Two qubits with antisymmetric exchange, and one mode with longitudinal coupling

With Pauli matrices X, Y, Z and an untruncated oscillator a, in units of a's quantum,
H = Z₁ + Z₂ + X₁Z₂ − Z₁X₂ + a†a + 0.8Z₂(a + a†).
Bound the ground energy E from below, by sums of squares and by constraints on the ground state's moments.

Bounds are rounded outwards (lower ones down, upper ones up). Gaps and percentages come from the printed numbers, unless stated otherwise.

H is real. A Ritz state with up to 10 quanta gives E ≤ −3.29470015, which is S ≈ 0.466 below the uncoupled level at −2.8284. Dropping the square A†A with A = 0.8Z₂ + a leaves −0.64 + Z₁ + Z₂ + X₁Z₂ − Z₁X₂, so E ≥ −3.4685, a gap of 0.37 S.

Any other squares A†A may be dropped too, if what remains acts on the qubits alone. Letting A combine a, a† and qubit operators of the same symmetry gives −3.3057, closing 94% of that gap. Further terms in A, the best pair first, with the runners-up in brackets:
Z₂a and Z₂a†: −3.29548, 99.6% closed (in their place, the pair with Z₁X₂a would reach about −3.30090 and that with X₁a −3.30182).
Z₁X₂a and Z₁X₂a†: −3.294789, 99.9% closed (in their place, the pair with iZ₁Y₂a would reach about −3.294789 and that with X₂a −3.294894).

Pruned and rounded, such a certificate is H = R + Σ Qᵢⱼvᵢ†vⱼ, with Q positive semidefinite and given by its lower triangle:
v = (Z₂, Z₁X₂, iZ₁Y₂, a, a†),
Q = [0.772; 0.236, 0.428; −0.5, −0.5, 0.664; 0.714, −0.112, −0.14, 0.969; 0.086, 0.112, −0.14, 0, 0.031].
Expanding reproduces H's terms with oscillators, here up to adjoints:
Z₂a: 0.714 + 0.086 = 0.8
a†a: 0.969 + 0.031 = 1
Z₁X₂a: −0.112 + 0.112 = 0
iZ₁Y₂a: 0.14 − 0.14 = 0
What remains is R = −1.895 + Z₁ + X₁Z₂, whose lowest eigenvalue gives E ≥ −3.31. This short version closes 91% of the first gap.

Allowing every A that is linear in the oscillator is the same as minimizing ⟨H⟩ over moments of degree 2 with all ⟨A†A⟩ ≥ 0, and gives −3.294789. An eigenstate also has ⟨[H, O]⟩ = 0, which that optimum violates. Of the most violated cases, these four gain most, with shares from unrounded bounds:
[H, Z₂a²] = −1.6a − 2Z₂a² + 2iZ₁Y₂a² has the mean −0.0073. Imposed alone, it closes 6.2% of what is left.
[H, Z₁X₂a] = 0.8iZ₁Y₂ − Z₁X₂a + 2iZ₁Y₂a + 1.6i(Z₁Y₂a² + Z₁Y₂a†a) has the mean −0.0052. Imposed alone, it closes 5.9% of what is left.
[H, Z₁Z₂a²] = −1.6Z₁a − 2i(Y₁a² − Y₂a²) − 2Z₁Z₂a² has the mean 0.0052. Imposed alone, it closes 3.7% of what is left.
[H, X₁a²] = −1.6X₁Z₂a − 2X₁a² + 2iY₁a² − 2iY₁X₂a² has the mean 0.0052. Imposed alone, it closes 3.7% of what is left.
A ground state has ⟨O†[H, O]⟩ ≥ 0 as well, since O cannot lower its energy. One case limits the fourth moment:
O = a²: ⟨1.6Z₂a†²a + 2a†²a²⟩ ≤ 0.

In the table O runs over the products whose commutator fits the degree, and ⟨Oᵢ†[H, Oⱼ]⟩ is a positive matrix. A row keeps the bound from a subset of its constraints if that came out higher.
constraints | moments | lower bound | gap/S | time
degree 2: squares | 51 | −3.294789 | 1.9e-4 | 20 ms
and [H, O] | 51 | −3.294737 | 7.9e-5 | 20 ms
and O†[H, O] | 51 | −3.294737 | 7.9e-5 | 60 ms
degree 4: squares alone | 125 | −3.294789 | 1.9e-4 | 70 ms
and O†[H, O] for O = a² | 125 | −3.294711 | 2.3e-5 | 60 ms
and [H, O] | 125 | −3.2947053 | 1.1e-5 | 70 ms
and O†[H, O] | 125 | −3.29470018* | 6.4e-8 | 0.3 s
*Proved, but the solver was too inaccurate to tell whether these constraints give more.
Squares of degree 4 alone gain nothing, as their quartic terms cannot cancel. The solver's residuals are bounded with the ground state's ‖aᵏψ‖ ≤ 0.8ᵏ, which follows from taking those powers for O. Maximizing ⟨H⟩ under the last row's constraints gives E ≤ −3.2947001 with no trial state.

With ⟨H⟩ held below the Ritz bound, the sixth row encloses these moments of the equal mixture of ground states:
moment | first row's optimum (uncertified) | proved
⟨Z₁⟩ | −0.707 | [−0.7072, −0.7071]
⟨Z₂⟩ | −0.870 | [−0.8709, −0.8708]
⟨X₁Z₂⟩ | −0.707 | [−0.7072, −0.7071]
⟨Z₁X₂⟩ | 0.463 | [0.4627, 0.4628]
⟨Z₂a⟩ | −0.651 | [−0.6510, −0.6509]
⟨a²⟩ | 0.521 | [0.5207, 0.5208]
⟨a†a⟩ | 0.495 | [0.4946, 0.4948]